Fermions at fillings 2/11, 1/3 and 1/2 of the n = 2 Landau level, with dipolar repulsion

Spin-polarized fermions on the infinite plane are confined to the n = 2 Landau level, with ν particles per flux quantum. Lengths are in magnetic lengths. Parallel dipoles stand side by side in a frozen Gaussian transverse state with oscillator length 0.6. The net contact term is tuned to zero, and the rest falls as 1/r³. The pair potential is v(r) = (4/√π) ∫₀^∞ s² exp(−s²r²) ds/(1 + 0.72s²)^(3/2). The level's form factor is F = 1 − x + (1/8)x², with x = k². We bound ε, the least interaction energy per particle less the uniform mean field, in this projected model.

Bounds are rounded outwards: lower ones and their terms down, and upper ones (the trial states' energies) up. Gaps and percentages come from the printed numbers.

The guiding centres Rⱼ have a structure factor s = ⟨|Σⱼ exp(ik·Rⱼ)|²⟩/N ≥ 0, averaged over angles and without the mean density's peak. Write x = k² and [f] = ∫s f exp(−x/2) dx. A particle has on average aₘ = 2ν − 2(−1)ᵐ + [Lₘ] ≥ 0 partners of relative angular momentum m, with Laguerre's Lₘ(x). The statistics make aₘ = 0 for even m. With U = (1 − x + (1/8)x²)² v̂/(4π), ε = ε₀ + [U]/2, where ε₀ = −½∫U exp(−x/2) dx = −0.17949, rounded down. Since s ≥ 0, any W ≤ U has [W] ≤ [U]. A certificate is a W whose moment the constraints bound from below. Interval arithmetic proves each inequality for all x > 0.

Those are the pair constraints. For three-fermion operators O, ⟨O†O + OO†⟩ ≥ 0 gives matrix conditions on the same unknowns. T2 is for a pair with odd m and a hole with angular momentum j about it, up to some m + j. Its diagonal is aₘ/4 + [ψ] ≥ 1, where ψ = 2(i!/(i + l)!) xˡ Lᵢ⁽ˡ⁾(x)² exp(−x/2), i = min(m, j) and l = |m − j|. T1 is for three particles, up to some total angular momentum, and starts with 3a₁ + a₃ ≥ 16 − 16/(3ν).

ν = 2/11.
W = 0.0653L₀ + 0.0335L₂ + 0.0179L₃ + 0.0481L₄ + 0.0122L₅ = 0.177 − 0.3741x + 0.4978x²/2 − 0.3323x³/6 + 0.1091x⁴/24 − 0.0122x⁵/120 ≤ U

x | 0.5 | 1.2 | 2 | 5.3 | 7 | 13.3
U | 0.1144 | 0.0001 | 0.0659 | 0.1028 | 0.0022 | 8.885
W | 0.0455 | −0.00003 | 0.0508 | 0.1023 | −0.0362 | 8.863

So [W] = 0.2336 − 0.354ν + 0.0179a₃ + 0.0122a₅, and ε ≥ −0.17949 + 0.08461 = −0.09488.

ν = 1/3. Use T2 for m = 1 and j = 1, with ψ = 2(1 − x)² exp(−x/2). The optimum with pair constraints alone violates it, with a₁/4 + [ψ] = 0.917.
W = 0.0363L₀ + 0.0131L₁ + 0.0215L₂ + 0.0373L₄ + 0.0071L₅ + 0.0524ψ = 0.1153 − 0.2408x + 0.3163x²/2 − 0.2202x³/6 + 0.0728x⁴/24 − 0.0071x⁵/120 + 0.0524ψ ≤ U

x | 0.5 | 1 | 1.4 | 2 | 4 | 5.9 | 10 | 14.3
U | 0.1144 | 0.0053 | 0.0072 | 0.0659 | 0.1921 | 0.0468 | 1.375 | 13.18
W | 0.0504 | −0.0011 | 0.0071 | 0.0579 | 0.1773 | 0.0467 | 1.296 | 13.17

So [W] = 0.2022 − 0.2306ν + 0.0071a₅ + 0.0524(a₁/4 + [ψ] − 1), and ε ≥ −0.17949 + 0.06266 = −0.11683.

ν = 1/2. Use T2 for m = 1 and j = 1, with ψ = 2(1 − x)² exp(−x/2). The optimum with pair constraints alone violates it, with a₁/4 + [ψ] = 0.822.
W = 0.0357L₀ + 0.01265L₁ + 0.0211L₂ + 0.0367L₄ + 0.0064L₅ + 0.0506ψ = 0.11255 − 0.23365x + 0.3053x²/2 − 0.2108x³/6 + 0.0687x⁴/24 − 0.0064x⁵/120 + 0.0506ψ ≤ U

x | 0.5 | 1.3 | 2 | 4 | 6 | 10 | 15.8
U | 0.1144 | 0.0024 | 0.0659 | 0.1921 | 0.0385 | 1.375 | 21.94
W | 0.0494 | 0.0023 | 0.0561 | 0.1733 | 0.0383 | 1.255 | 21.84

So [W] = 0.1995 − 0.2251ν + 0.0064a₅ + 0.0506(a₁/4 + [ψ] − 1), and ε ≥ −0.17949 + 0.04347 = −0.13602.

Upper bounds come from Hartree–Fock states. Uniform occupation gives νε₀, and each density wave adds its direct energy less its exchange. One crystal that converged poorly is left out.

State | ν = 2/11 | ν = 1/3 | ν = 1/2
uniform occupation | −0.0326 | −0.0598 | −0.0897
stripes | −0.0665 (period 5.9) | −0.0948 (period 6.1) | −0.1186 (period 6.2)
triangular Wigner crystal | −0.0750 | −0.0783 | −0.1023
triangular crystal of 2-particle bubbles | −0.0660 | −0.0986 | −0.1099
triangular crystal of 3-particle bubbles | – | −0.0955 | −0.1164
triangular crystal of 4-particle bubbles | – | −0.0820 | −0.1154

Optimized lower bounds follow, first from the pair constraints up to a given m, and last with one group of them left out.

Constraints | ν = 2/11 | ν = 1/3 | ν = 1/2 | Time
s ≥ 0 alone | −0.1795 | −0.1795 | −0.1795 | –
m ≤ 1 | −0.1795 | −0.1795 | −0.1795 | 0.1 s
m ≤ 3 | −0.1795 | −0.1795 | −0.1795 | 0.1 s
m ≤ 5 | −0.0946 | −0.1201 | −0.1402 | 0.05 s
m ≤ 7 | −0.0872 | −0.1177 | −0.1396 | 0.09 s
m ≤ 11 | −0.0866 | −0.1171 | −0.1394 | 0.09 s
m ≤ 15 | −0.0865 | −0.1170 | −0.1394 | 0.1 s
m ≤ 19 | −0.0864 | −0.1170 | −0.1393 | 0.1 s
pairs and T1 to 15 | −0.0864 | −0.1170 | −0.1300 | 0.2 s
pairs and T2 to 4 | −0.0864 | −0.1152 | −0.1355 | 0.1 s
pairs and T2 to 10 | −0.0863 | −0.1128 | −0.1307 | 0.4 s
pairs and T1 to 15 and T2 to 16 | −0.0855 | −0.1110 | −0.1279 | 1.2 s
m ≤ 19 without the statistics' zeros | −0.0866 | −0.1177 | −0.1400 | –
m ≤ 19 without aₘ ≥ 0 | −0.1143 | −0.1264 | −0.1397 | –

With gaps relative to the best trial state's gain over uniform occupation:
At ν = 2/11, −0.0855 ≤ ε ≤ −0.0750 (25%); T1 and T2 close 7.9% of the gap that pairs leave.
At ν = 1/3, −0.1110 ≤ ε ≤ −0.0986 (32%); T1 and T2 close 33% of the gap that pairs leave.
At ν = 1/2, −0.1279 ≤ ε ≤ −0.1186 (32%); T1 and T2 close 55% of the gap that pairs leave.

The first amplitudes at the relaxations' optima are uncertified, and 0 means under 0.0005.

m | 1 | 3 | 5 | 7
pseudopotential Vₘ | 0.0654 | 0.0627 | 0.0420 | 0.0162
ν = 2/11: aₘ with pair constraints | 0 | 0 | 0 | 0
with T1 and T2 | 0 | 0 | 0 | 0.56
in the best trial state | 0.01 | 0.09 | 0.46 | 1.09
ν = 1/3: aₘ with pair constraints | 1.19 | 0 | 0 | 2.06
with T1 and T2 | 1.20 | 0.23 | 0.04 | 2.92
in the best trial state | 1.04 | 0.37 | 1.08 | 1.63
ν = 1/2: aₘ with pair constraints | 2.11 | 0.88 | 0 | 5.42
with T1 and T2 | 1.86 | 1.30 | 0.91 | 3.07
in the best trial state | 1.96 | 1.29 | 1.61 | 1.96